Young-diagram inequalities for an SU(4) strip with three sites and three squares per cell

For each n ∈ ℤ, the sites aₙ, bₙ and cₙ have four states (colours), P swaps two sites, and

H = Σₙ [P(aₙ, bₙ) + P(aₙ, aₙ₊₁) + P(bₙ, bₙ₊₁) + P(bₙ, cₙ) + P(cₙ, aₙ₊₁)].

Bound the ground-state energy per cell, e, in exact rationals.

Bounds are rounded outwards (lower ones down, upper ones up), but values after ≈ are rounded to the nearest. The gap and percentages come from the printed bounds.

Averaged over n, let x = ⟨P(aₙ, bₙ)⟩, y = ⟨P(aₙ, aₙ₊₁) + P(bₙ, bₙ₊₁)⟩/2 and z = ⟨P(bₙ, cₙ) + P(cₙ, aₙ₊₁)⟩/2, so that e = x + 2y + 2z. A block here is two groups of sites, with one coupling inside each and one between them. The sum P(A) of all swaps in a group equals Σ(column − row) over the boxes of its Young diagram, which has at most four rows and is written by row lengths. The swaps across are P(A; B) = P(A ∪ B) − P(A) − P(B), and α⊗β → γ gives the diagrams of A, B and A ∪ B. A block's lowest level, averaged over its images under the lattice's symmetries, is a linear inequality on the means, and a linear program combines these.

Single bonds give x ≥ −1, y ≥ −1 and z ≥ −1, so e ≥ −1 − 2 − 2 = −5. Such blocks of three or four gain nothing in x, y and z alone.

Blocks of five sites:
- P(a₁, c₁, b₂; b₁, a₂) is least for [21]⊗[11] → [2111], at −5 − 0 + 1 = −4, so x + y + z ≥ −2 (the last optimum had −3).
Then e = (x + y + z) + y + z ≥ −2 − 1 − 1 = −4. An optimal point is x = 0, y = −1, z = −1. Such blocks of six gain nothing in x, y and z alone.

Bring in the uncoupled p = ⟨P(bₙ, aₙ₊₁)⟩, which must cancel in the end:
- 2P(a₁, c₁, b₂; b₁, a₂) − P(b₁, a₂) is least for [111]⊗[2] → [2111], at 2(−5 + 3 − 1) − 1 = −7, tied with [21]⊗[11] → [2111] and [21]⊗[2] → [221], so 4x + 4y + 4z − p ≥ −7.
- P(a₁, b₁, c₁, a₃; a₂) is least for [211]⊗[1] → [2111], at −5 + 2 = −3, so 2y + z + p ≥ −3.
- 2P(b₁, a₂; c₁) − P(b₁, a₂) is least for [11]⊗[1] → [111], at 2(−3 + 1) − (−1) = −3, tied with [2]⊗[1] → [21], so 4z − p ≥ −3.
Then e = (1/4)(4x + 4y + 4z − p) + (1/5)y + (2/5)(2y + z + p) + (3/20)(4z − p) ≥ −7/4 − 1/5 − 6/5 − 9/20 = −18/5 = −3.6. An optimal point is x = 0, y = −1, z = −4/5, p = −1/5.

Bring in the uncoupled q = ⟨P(aₙ, cₙ) + P(cₙ, bₙ₊₁)⟩/2, which must cancel in the end:
- P(a₁, c₁, b₂, c₂, a₃; a₂) is least for [221]⊗[1] → [2211], at −5 + 2 = −3, tied with [311]⊗[1] → [3111], so x + 2y + z + q ≥ −3.
- P(b₁, c₁, c₂, a₃; a₂, b₂) is least for [211]⊗[2] → [2211], at −5 + 2 − 1 = −4, tied with [22]⊗[11] → [2211], [22]⊗[2] → [222] and [31]⊗[11] → [3111], so y + z + p + q ≥ −2.
- 2P(a₁, c₁; a₂) − P(a₁, c₁) is least for [11]⊗[1] → [111], at 2(−3 + 1) − (−1) = −3, tied with [2]⊗[1] → [21], so 2y + 2z − q ≥ −3.
Then e = (11/48)(4x + 4y + 4z − p) + (1/12)(x + 2y + z + q) + (1/4)(y + z + p + q) + (1/3)(2y + 2z − q) + (1/48)(4z − p) ≥ −77/48 − 1/4 − 1/2 − 1 − 1/16 = −41/12 ≈ −3.4167. An optimal point is x = −1/12, y = −11/12, z = −3/4, p = 0, q = −1/3.

All two-group blocks of up to six among seven consecutive sites (ordered a₁, b₁, c₁, a₂, …), with 12 unknowns, give e ≥ −61/18 ≈ −3.3889 from 9 inequalities, a separate certificate that is not printed. The uncoupled p and q were picked with hindsight, by trying subsets of the means in this program's certificate.

From above, take products of antisymmetrized blocks. A swap is −1 inside one, and between blocks its mean is the chance of equal colours. Periods of 1, 2, 3 and 4 cells were searched.
- Single sites, repeated every two cells: give colour 1 to a₁, c₁, b₂ and colour 2 to b₁, a₂, c₂. Then x = 0, y = 0 and z = 0, so e ≤ 0.
- Pairs, repeated every two cells: antisymmetrize a₁b₁ in colours {1, 2}, c₁a₂ in colours {3, 4} and b₂c₂ in colours {3, 4}. Then x = (−1 + 1/2)/2 = −1/4, y = 0 and z = (2×0 − 2×1)/4 = −1/2, so e ≤ −5/4 = −1.25.
- Up to four sites, repeated every four cells: antisymmetrize a₁b₁c₁a₂ in a singlet, b₂c₂a₃b₃ in a singlet and c₃a₄b₄c₄ in a singlet. Then x = (−3×1 + 1/4)/4 = −11/16, y = (−2×1 + 6×1/4)/8 = −1/16 and z = (−6×1 + 2×1/4)/8 = −11/16, so e ≤ −35/16 = −2.1875.

Numerically, weighted clusters of 8 sites certify e ≥ −3.180 (0.6 s for the best cluster tried), and a matrix-product state of bond dimension 32 certifies e ≤ −2.613 (8 s). The gap between the rational bounds −61/18 (from all two-group blocks) and −35/16 is 1.20, about 31% of the best upper bound's depth below the infinite-temperature energy of 1.25.

The matrix-product state has x = −0.419, y = −0.359, z = −0.739, p = −0.376 and q = −0.021 (uncertified).

With coupling J on the z bonds, e = x + 2y + 2Jz. Leaving out the uncoupled pairs, the inequalities above give:

J | optimal x, y, z | e ≥
0 to 1/2 | −1, −1, 0 | −3
1/2 to 4 | 0, −1, −1 | −2 − 2J